A colour centre with 9 nuclei, in a field

An electron spin 1/2 has H = 100 Sᶻ + Σ A S·I (model values, MHz) with 1 × ¹⁵N (I = 1/2, A = 60), 6 × ¹³C (I = 1/2, A = 30) and 2 × ¹³C (I = 1/2, A = 1). Bound the lowest energy E at M = Sᶻ + Σ Iᶻ = −2, 0 and 3.

Bounds are rounded outwards (lower ones down, upper ones up), and the pieces' minima and the coefficients in Hψ/ψ are rounded down. Gains and percentages come from the printed bounds.

A star of bonds has no sign problem, so by Perron–Frobenius each group's total spin K is maximal in the lowest state, K = (1/2, 3, 1). Give each a piece A S·K + βSᶻ − μm, with m = Sᶻ + Kᶻ. These sum to H − μM if Σβ = 100 + 2μ, and then E ≥ μM + the sum of their minima. Their lower Breit–Rabi levels are −A/4 − μm − ½√(A²(K+½)² + 2Aβm + β²), or AK/2 ± β/2 − μm in the stretched states m = ±(K+½). With μ = 0, β = (78, 21, 1) gives E ≥ −64.204 − 67.949 − 1.281 = −133.434 at every M.

Barta's bound is E ≥ min Hψ/ψ for any ψ > 0, with the off-diagonal elements made negative. View a group as 2K qubits with n up, and take ψ = Π zⁿ. To the diagonal energy, flip-flops add −Σ|A|z(2K − n)/2 with the electron up, and −Σ|A|n/(2z) with it down.

M = −2. The basis state Sᶻ = −1/2, Kᶻ = (1/2, −1, −1) gives E ≤ −(100 + 60×1/2 − 30×1 − 1×1)/2 = −49.5. With μ = −10 the minima are:
  A = 60, β = 17, at m = 0: −15 − ½√(60² + 17²) ≥ −46.181
  A = 30, β = 72, at m = −3/2: −7.5 − 15 − ½√(105² − 6480 + 72²) ≥ −71.818
  A = 1, β = −9, at m = −1/2: −0.25 − 5 − ½√(1.5² + 9 + 9²) ≥ −10.053
So E ≥ −46.181 − 71.818 − 10.053 + 20 = −108.052. With z = (1.3, 0.74, 1), Hψ/ψ is at least:
  electron up, Σn = 2: −117.1 + 69n₁ + 26.1n₂ + n₃, least at (0, 0, 2): −115.1
  electron down, Σn = 3: 10.5 − 53.077n₁ − 35.271n₂ − n₃, least at (1, 2, 0): −113.119
So E ≥ −115.1 by Barta. Diagonalizing 11 states certifies [−85.528, −85.527], with ⟨Kᶻ⟩ ≈ (0.13, −0.90, −1.00).

M = 0. The basis state Sᶻ = −1/2, Kᶻ = (1/2, 1, −1) gives E ≤ −(100 + 60×1/2 + 30×1 − 1×1)/2 = −79.5. With μ = −6 the minima are:
  A = 60, β = 41, at m = 0: −15 − ½√(60² + 41²) ≥ −51.336
  A = 30, β = 52, at m = 3/2: −7.5 + 9 − ½√(105² + 4680 + 52²) ≥ −66.340
  A = 1, β = −5, at m = −1/2: −0.25 − 3 − ½√(1.5² + 5 + 5²) ≥ −6.090
So E ≥ −51.336 − 66.340 − 6.090 = −123.766. With z = (1.7, 1.7, 1), Hψ/ψ is at least:
  electron up, Σn = 4: −215.5 + 81n₁ + 40.5n₂ + n₃, least at (0, 2, 2): −132.5
  electron down, Σn = 5: 10.5 − 47.648n₁ − 23.824n₂ − n₃, least at (1, 4, 0): −132.444
So E ≥ −132.5 by Barta. Diagonalizing 12 states certifies [−104.646, −104.645], with ⟨Kᶻ⟩ ≈ (0.33, 1.03, −1.00).

M = 3. The basis state Sᶻ = −1/2, Kᶻ = (1/2, 3, 0) gives E ≤ −(100 + 60×1/2 + 30×3)/2 = −110. With μ = −0.4 the minima are:
  A = 60, β = 77.2, at m = 0: −15 − ½√(60² + 77.2²) ≥ −63.888
  A = 30, β = 20, at m = 5/2: −7.5 + 1 − ½√(105² + 3000 + 20²) ≥ −66.553
  A = 1, β = 2, at m = 1/2: −0.25 + 0.2 − ½√(1.5² + 2 + 2²) ≥ −1.487
So E ≥ −63.888 − 66.553 − 1.487 − 1.2 = −133.128. With z = (3.05, 7.1, 242), Hψ/ψ is at least:
  electron up, Σn = 7: −983 + 121.5n₁ + 121.5n₂ + 121.5n₃, least at (1, 6, 0): −132.5
  electron down, Σn = 8: 10.5 − 39.837n₁ − 17.113n₂ − 0.503n₃, least at (1, 6, 1): −132.518
So E ≥ −132.518 by Barta. Diagonalizing 8 states certifies [−120.7456, −120.7455], with ⟨Kᶻ⟩ ≈ (0.48, 2.97, 0.0003).

Each bound's distance from the upper end of E's enclosure, relative to that end's gain below the basis state. The last two bounds optimize a log ψ that is quadratic in the n's:
M | gain | pieces | Barta | quadratic, lower | quadratic, upper
−2 | 36.027 | 63% | 82% | −85.530 (<0.01%) | −85.527 (<0.01%)
0 | 25.145 | 76% | 111% | −104.651 (0.024%) | −104.644 (<0.01%)
3 | 10.7455 | 115% | 110% | −120.7456 (<0.01%) | −120.7455 (<0.01%)